Moment hierarchy for the spin-1/2 Heisenberg model on the pendant-spin rutile net, J = (1, 0.3, 0.6, 1)

Spins 1/2 sit on the infinite rutile net with one extra site hanging from every site. Its 3D cell has twelve sites (A1, A2, B1 to B4, C1, C2, D1 to D4), and B1(1,−1,0) is B1 shifted by (1,−1,0) cells. Each cell's 18 bonds form four symmetry classes:
class 1, J₁ = 1: A1–B3, A1–B4, A2–B1(1,−1,0), A2–B2 (making three-site paths)
class 2, J₂ = 0.3: A1–B1, A1–B1(0,0,−1), A1–B2, A1–B2(0,0,−1), A2–B3(0,−1,0), A2–B3(0,−1,1), A2–B4(1,0,0), A2–B4(1,0,1) (making one-dimensional strands)
class 3, J₃ = 0.6: A1–C1, A2–C2 (to the pendant sites, making dimers)
class 4, J₄ = 1: B1–D1, B2–D2, B3–D3, B4–D4 (to the pendant sites, making dimers)
H = Σ J Sᵢ·Sⱼ counts each bond once, with ħ = 1. Bound the ground-state energy per site, e.

Bounds and proved ranges are rounded outwards (lower ends down, upper ends up), and a tiny safety margin can shift even round values. Gaps and percentages come from the printed numbers.

Let c₁, c₂, c₃, c₄ be the means of ⟨S·S⟩ over each class. Then e = (1/3)c₁ + 0.2 c₂ + 0.1 c₃ + (1/3)c₄. Squares give a first bound. Their four-spin terms cancel by S×S = iS, and an unbonded pair is given its extreme S·S.
Let S be A1's spin, and L₁ the sum over B3, B4, L₂ the sum over B1, B1(0,0,−1), B2, B2(0,0,−1) and L₃ the spin of C1. For U = −1.94 S − 0.26 L₁ − 0.05 L₂ − 0.5 L₃ + iS×(0.52 L₁ + 0.09 L₂ + L₃) and V = 0.97 + S·(0.52 L₁ + 0.09 L₂ + L₃),
  0 ≤ U†·U + V² = 3.7636 + 3.4944 S·L₁ + 0.7007 S·L₂ + 5.76 S·L₃ + 0.2704 L₁² + 0.0962 L₁·L₂ + 1.04 L₁·L₃ + 0.008575 L₂² + 0.185 L₂·L₃ + L₃².
On average S·L₁ = 2c₁, S·L₂ = 4c₂, S·L₃ = c₃, L₁² ≤ 2, L₁·L₂ ≤ 2, L₁·L₃ ≤ 0.5, L₂² ≤ 6, L₂·L₃ ≤ 1 and L₃² = 0.75, so 6.9888 c₁ + 2.8028 c₂ + 5.76 c₃ ≥ −6.00325.
Let S be B1's spin, and L₁ the spin of A2(−1,1,0), L₂ the sum over A1, A1(0,0,1) and L₄ the spin of D1. For U = −1.75 S − 0.27 L₁ − 0.09 L₂ − 0.5 L₄ + iS×(0.54 L₁ + 0.17 L₂ + L₄) and V = 0.87 + S·(0.54 L₁ + 0.17 L₂ + L₄),
  0 ≤ U†·U + V² = 3.053775 + 3.1914 S·L₁ + 1.1463 S·L₂ + 4.99 S·L₄ + 0.2916 L₁² + 0.1863 L₁·L₂ + 1.08 L₁·L₄ + 0.029775 L₂² + 0.345 L₂·L₄ + L₄².
On average S·L₁ = c₁, S·L₂ = 2c₂, S·L₄ = c₄, L₁² = 0.75, L₁·L₂ ≤ 0.5, L₁·L₄ ≤ 0.25, L₂² ≤ 2, L₂·L₄ ≤ 0.5 and L₄² = 0.75, so 3.1914 c₁ + 2.2926 c₂ + 4.99 c₄ ≥ −4.617675.
Multiplying by 0.01736 and 0.06643 and adding gives e ≥ −0.41097 + R, with the remainder R = 0.000004 c₁ − 0.00096 c₂ + 0.000007 c₃ + 0.00185 c₄ (rounded away from zero). Since c₁ ≥ −3/4, c₂ ≤ 1/4, c₃ ≥ −3/4 and c₄ ≥ −3/4, R ≥ −0.00164. So e ≥ −0.4127.

Any state bounds e from above. These repeat a unit along the given cell vectors, perhaps with commuting or disjoint gates on top, so that interval arithmetic can evaluate them on the infinite lattice.
optimized unit | repeated by | e ≤
twelve unentangled spins | (1,0,0) (0,1,0) (0,0,1) | −0.2416
twelve spins with 18 commuting gates exp(−iθSᶻSᶻ), one a bond, in local axes | (1,0,0) (0,1,0) (0,0,1) | −0.3593
two 12-site clusters | (1,0,0) (0,1,1) (0,1,−1) | −0.3730
one 12-site cluster joined by two 4-site gates | (1,0,0) (0,1,0) (0,0,1) | −0.3744

The matrix ⟨P†Q⟩ over any list of operators is positive semidefinite in every state. A ground state averaged over symmetries keeps its energy, so entries can be equated under translations and 16 point operations, and many vanish or coincide by spin symmetries and time reversal. Optimizing over the remaining entries, or moments, is a semidefinite program, whose dual certificate is verified in interval arithmetic. Lists are centred on A1, B1, C1 and D1, with 1 included, and reach is the sum of an operator's sites' distances from the centre, in bonds. For example, with A1, B3, B1 as sites 0 to 2, the matrix's real part, summed over components, includes
P \ Q | S₀ | S₁ | S₂ | iS₀×S₁ | iS₀×S₂
S₀ | 3/4 | c₁ | c₂ | −c₁ | −c₂
S₁ | c₁ | 3/4 | ⟨S₁·S₂⟩ | c₁ | 0
S₂ | c₂ | ⟨S₁·S₂⟩ | 3/4 | 0 | c₂
iS₀×S₁ | −c₁ | c₁ | 0 | 3/8 − (1/2)c₁ | (1/2)⟨S₁·S₂⟩
iS₀×S₂ | −c₂ | 0 | c₂ | (1/2)⟨S₁·S₂⟩ | 3/8 − (1/2)c₂

rung | operators added (how many at each centre) | moments | e ≥ | relative gap to −0.3744 | uncertified c₁, c₂, c₃, c₄ | seconds
1 | Sᵢ to reach 1 (8+5+2+2) | 15 | −0.7251 | 94% | −0.75, −0.75, −0.75, −0.75 | <0.1
2 | Sᵢ to reach 2 (24+22+8+5) | 78 | −0.7251 | 94% | −0.75, −0.75, −0.75, −0.75 | <0.1
3 | Sᵢ·Sⱼ on bonds to reach 3 (25+22+7+4) | 156 | −0.5036 | 35% | −0.50, −0.38, −0.56, −0.62 | <0.1
4 | Sᵢ×Sⱼ on bonds to reach 3 (25+22+7+4) | 311 | −0.3912 | 4.5% | −0.33, −0.16, −0.47, −0.61 | 0.1
5 | rank-2 SᵢSⱼ on bonds to reach 3 (25+22+7+4) | 311 | −0.3912 | 4.5% | −0.33, −0.16, −0.47, −0.61 | 0.2
6 | products of spins two steps apart to reach 2 (111+69+18+9) | 1031 | −0.3878 | 3.6% | −0.31, −0.13, −0.50, −0.62 | 0.8
7 | three-spin products to reach 4 (164+100+24+12) | 1226 | −0.3852 | 2.9% | −0.30, −0.13, −0.51, −0.63 | 3
8 | Sᵢ to reach 3 (72+55+24+22); Sᵢ·Sⱼ on bonds to reach 5 (83+63+25+22); Sᵢ×Sⱼ on bonds to reach 5 (83+63+25+22); rank-2 SᵢSⱼ on bonds to reach 5 (83+63+25+22) | 4281 | −0.3823 | 2.1% | −0.30, −0.12, −0.50, −0.63 | 44
Rank 2 is the symmetric traceless part of the tensor product, and pairs two steps apart get all three products. Three-spin products live on connected triples, as Sᵢ(Sⱼ·Sₖ) and Sᵢ·(Sⱼ×Sₖ). The levels of a two-arm star require c₁ + c₃ ≥ −1, but rungs 1, 2 and 3 have −1.50, −1.50 and −1.06. Rung 4 has −0.80.

Starting from rung 7's −0.3852, each group of operators is either dropped or extended by one shell, and the extensions' gains were used to choose rung 8:
operators | e ≥ if dropped | next reach (how many) | moments | e ≥ if extended
Sᵢ | −0.3859 | 3 (72+55+24+22) | 2384 | −0.3835
Sᵢ·Sⱼ on bonds | −0.3852 | 5 (83+63+25+22) | 1864 | −0.3851
Sᵢ×Sⱼ on bonds | −0.3863 | 5 (83+63+25+22) | 2485 | −0.3831
rank-2 SᵢSⱼ on bonds | −0.3852 | 5 (83+63+25+22) | 3123 | −0.3852
products of spins two steps apart | −0.3859 | not run | – | –
three-spin products | −0.3878 | not run | – | –
Dropping three-spin products costs most, 0.0026 or 24% of that rung's gap. Of the extensions that were run, that of Sᵢ×Sⱼ on bonds gains most, 0.0021 or 19% of that rung's gap. Adding Sᵢ·Sⱼ on bonds gained 0.2215 at first, but none of that is lost by dropping them now.

Rung 8 raises the −0.4127 worked out above to −0.3823, with a separate certificate that isn't printed. So −0.3823 ≤ e ≤ −0.3744, which is 0.1328 to 0.1407 below the unentangled state's −0.2416. Quantum Monte Carlo on 1152 sites at temperature 1/40 gives an uncertified −0.3783 ± 0.0001, 51% of the way from the lower bound to the upper. Minimizing and maximizing a mean under rung 7 and e ≤ −0.3744 bounds it too.
symmetry-averaged mean | rung 8, uncertified | best trial state | proved range
c₁ | −0.298 | −0.285 | −0.404 to −0.169
c₂ | −0.116 | −0.049 | −0.226 to −0.012
c₃ | −0.504 | −0.541 | not run
c₄ | −0.627 | −0.647 | −0.706 to −0.519
S·S on A1–D3 (2 steps) | 0.203 | not run | 0.133 to 0.240
S·S on A1–D1 (2 steps) | 0.113 | not run | −0.003 to 0.196
S·S on A1–B3(−1,0,0) (3 steps) | −0.081 | not run | −0.271 to 0.240
S·S on A1–B3(0,0,1) (3 steps) | −0.072 | not run | not run
S·S on A1–D3(−1,0,0) (4 steps) | 0.093 | not run | not run

At other values of the spin S, rung 7 and a state with commuting gates, its repeating unit and angles chosen afresh for each row, give these bounds, beside the rung's uncertified means, all divided by S²:
S | e/S² ≥ | e/S² ≤ | relative gap | c₁ | c₂ | c₃ | c₄ | S·S on A1–D3
1 | −1.2150 | −1.1584 | 4.9% | −1.17 | −0.78 | −1.32 | −1.61 | 0.92
3/2 | −1.1234 | −1.0886 | 3.2% | −1.11 | −0.87 | −1.18 | −1.38 | 0.95
2 | −1.0811 | −1.0561 | 2.4% | −1.09 | −0.91 | −1.13 | −1.27 | 0.97
5/2 | −1.0569 | −1.0373 | 1.9% | −1.07 | −0.93 | −1.10 | −1.21 | 0.97
3 | −1.0411 | −1.0250 | 1.6% | −1.06 | −0.94 | −1.08 | −1.17 | 0.98